The order of levels in a Coulomb potential with a 1/r⁴ core in two dimensions

(a) A particle in two dimensions has H = −∇² + V with V = 1/(2r⁴) − 20/r (ħ²/2m = 1). Let E(n, ℓ) be the level with n radial nodes and angular momentum ℓ ≥ 0. Place E(1, 0) among the nodeless levels E(0, ℓ).
(b) As in (a), with V = 1/(2r⁴) − 36/r.

Bounds are rounded outwards (lower ones down, upper ones up). Percentages come from the rounded numbers as printed.

(a) Sector ℓ = 0. Here ∇²ψ = ψ″ + ψ′/r, with weight r. The Kratzer potential V₀ = 4/r² − 24/r has levels eₙ = −576/(2n + 5)². Since
  r⁴(V − V₀ + 5/8) = 5r⁴/8 + 4r³ − 4r² + 1/2 = (r − 3/5)²(5r²/8 + 19r/4 + 259/200) + (9/50)(r − 13/30)² ≥ 0
min–max gives E(1, 0) ≥ −576/49 − 5/8 = −4853/392.

Take φ = r^(7/2) e^(−4r) and the orthogonal χ = (r − 9/8)φ. Matrix elements are taken as (g, Hh) = ∫(g′h′ + Vgh). Averaging over the normalized φ², ⟨rⁿ⁺¹⟩/⟨rⁿ⟩ = (n + 9)/8, so ⟨1/r⁴⟩ = 256/105, ⟨1/r³⟩ = 32/21, ⟨1/r²⟩ = 8/7, ⟨1/r⟩ = 1, ⟨r⟩ = 9/8 and ⟨r²⟩ = 45/32. Then
  (φ, Hφ) = ⟨16 − 48/r + 49/(4r²) + 1/(2r⁴)⟩ = 16 − 48 + 14 + 128/105 = −1762/105
  (φ, Hχ) = ⟨16r − 70 + 279/(4r) − 441/(32r²) + 1/(2r³) − 9/(16r⁴)⟩ = 18 − 70 + 279/4 − 63/4 + 16/21 − 48/35 = 146/105
  (χ, Hχ) = ⟨16r² − 92r + 315/2 − 1539/(16r) + 4097/(256r²) − 9/(8r³) + 81/(128r⁴)⟩ = 45/2 − 207/2 + 315/2 − 1539/16 + 4097/224 − 12/7 + 54/35 = −251/160
  ‖χ‖² = ⟨r² − 9r/4 + 81/64⟩ = 45/32 − 81/32 + 81/64 = 9/64
The Ritz values solve (E + 1762/105)(E + 502/45) = 1364224/99225, so E(0, 0) ≤ −880/63 − √((886/315)² + 1364224/99225) < −18.62 and E(1, 0) ≤ −880/63 + √((886/315)² + 1364224/99225) < −9.31.

Sector ℓ = 1, where ψ = rf(r) times a harmonic and the weight is r³. Take f = φ = r³ e^(−6r), so that f′/φ = 3/r − 6. Averaging over the normalized φ², ⟨rⁿ⁺¹⟩/⟨rⁿ⟩ = (n + 10)/12, so ⟨1/r⁴⟩ = 48/7, ⟨1/r²⟩ = 2 and ⟨1/r⟩ = 4/3. Then
  kinetic = ⟨36 − 36/r + 9/r²⟩ = 36 − 48 + 18 = 6
  potential = ⟨−20/r + 1/(2r⁴)⟩ = −80/3 + 24/7 = −488/21
and E(0, 1) ≤ 6 − 488/21 = −362/21 < −17.23.

Sector ℓ = 3, where ψ = r³f(r) times a harmonic and the weight is r⁷. Here H ≥ inf U with U = V + div W − W² and div W = W′ + 7W/r. For W = 8/3,
  div W = 56/(3r) and W² = 64/9
  U = −64/9 − 4/(3r) + 1/(2r⁴)
  r⁴(U + 8) = 8r⁴/9 − 4r³/3 + 1/2 = (r − 9/8)²(8r²/9 + 2r/3 + 3/8) + 13/512 ≥ 0
so E(0, 3) ≥ −8.

So E(0, 1) < E(1, 0) < E(0, 3), with −12.39 ≤ E(1, 0) ≤ −9.31, a width of 30% of its numerical height above E(0, 0). These bounds don't place E(0, 2). Numerically (uncertified), E(1, 0) ≈ −9.502, E(0, 0) ≈ −19.636, E(0, 1) ≈ −17.379, E(0, 2) ≈ −12.325 and E(0, 3) ≈ −7.714.

(b) Sector ℓ = 0. Here ∇²ψ = ψ″ + ψ′/r, with weight r. The Kratzer potential V₀ = 25/(4r²) − 45/r has levels eₙ = −2025/(4(n + 3)²). Since
  r⁴(V − V₀) = 9r³ − 25r²/4 + 1/2 = (r − 1/2)²(9r + 7/4) + (r − 1/4)² ≥ 0
min–max gives E(1, 0) ≥ −2025/64.

Take φ = r⁴ e^(−6r) and the orthogonal χ = (r − 5/6)φ. Averaging over the normalized φ², ⟨rⁿ⁺¹⟩/⟨rⁿ⟩ = (n + 10)/12, so ⟨1/r⁴⟩ = 48/7, ⟨1/r³⟩ = 24/7, ⟨1/r²⟩ = 2, ⟨1/r⟩ = 4/3, ⟨r⟩ = 5/6 and ⟨r²⟩ = 55/72. Then
  (φ, Hφ) = ⟨36 − 84/r + 16/r² + 1/(2r⁴)⟩ = 36 − 112 + 32 + 24/7 = −284/7
  (φ, Hχ) = ⟨36r − 120 + 90/r − 40/(3r²) + 1/(2r³) − 5/(12r⁴)⟩ = 30 − 120 + 120 − 80/3 + 12/7 − 20/7 = 46/21
  (χ, Hχ) = ⟨36r² − 156r + 200 − 275/(3r) + 209/(18r²) − 5/(6r³) + 25/(72r⁴)⟩ = 55/2 − 130 + 200 − 1100/9 + 209/9 − 20/7 + 50/21 = −83/42
  ‖χ‖² = ⟨r² − 5r/3 + 25/36⟩ = 55/72 − 25/18 + 25/36 = 5/72
The Ritz values solve (E + 284/7)(E + 996/35) = 16928/245, so E(0, 0) ≤ −1208/35 − √((212/35)² + 16928/245) < −44.79 and E(1, 0) ≤ −1208/35 + √((212/35)² + 16928/245) < −24.22.

Sector ℓ = 2, where ψ = r²f(r) times a harmonic and the weight is r⁵. Take f = φ = r² e^(−7r), so that f′/φ = 2/r − 7. Averaging over the normalized φ², ⟨rⁿ⁺¹⟩/⟨rⁿ⟩ = (n + 10)/14, so ⟨1/r⁴⟩ = 343/27, ⟨1/r²⟩ = 49/18 and ⟨1/r⟩ = 14/9. Then
  kinetic = ⟨49 − 28/r + 4/r²⟩ = 49 − 392/9 + 98/9 = 49/3
  potential = ⟨−36/r + 1/(2r⁴)⟩ = −56 + 343/54 = −2681/54
and E(0, 2) ≤ 49/3 − 2681/54 = −1799/54 < −33.31.

Sector ℓ = 4, where ψ = r⁴f(r) times a harmonic and the weight is r⁹. Here H ≥ inf U with U = V + div W − W² and div W = W′ + 9W/r. For W = 15/4,
  div W = 135/(4r) and W² = 225/16
  U = −225/16 − 9/(4r) + 1/(2r⁴)
  r⁴(U + 255/16) = 15r⁴/8 − 9r³/4 + 1/2 = r(r − 1)²(15r/8 + 3/2) + (9/8)(r − 2/3)² ≥ 0
so E(0, 4) ≥ −255/16 > −15.94.

So E(0, 2) < E(1, 0) < E(0, 4), with −31.65 ≤ E(1, 0) ≤ −24.22, a width of 34% of its numerical height above E(0, 0). These bounds don't place E(0, 3). Numerically (uncertified), E(1, 0) ≈ −24.754, E(0, 0) ≈ −46.725, E(0, 2) ≈ −33.506, E(0, 3) ≈ −23.191 and E(0, 4) ≈ −15.443.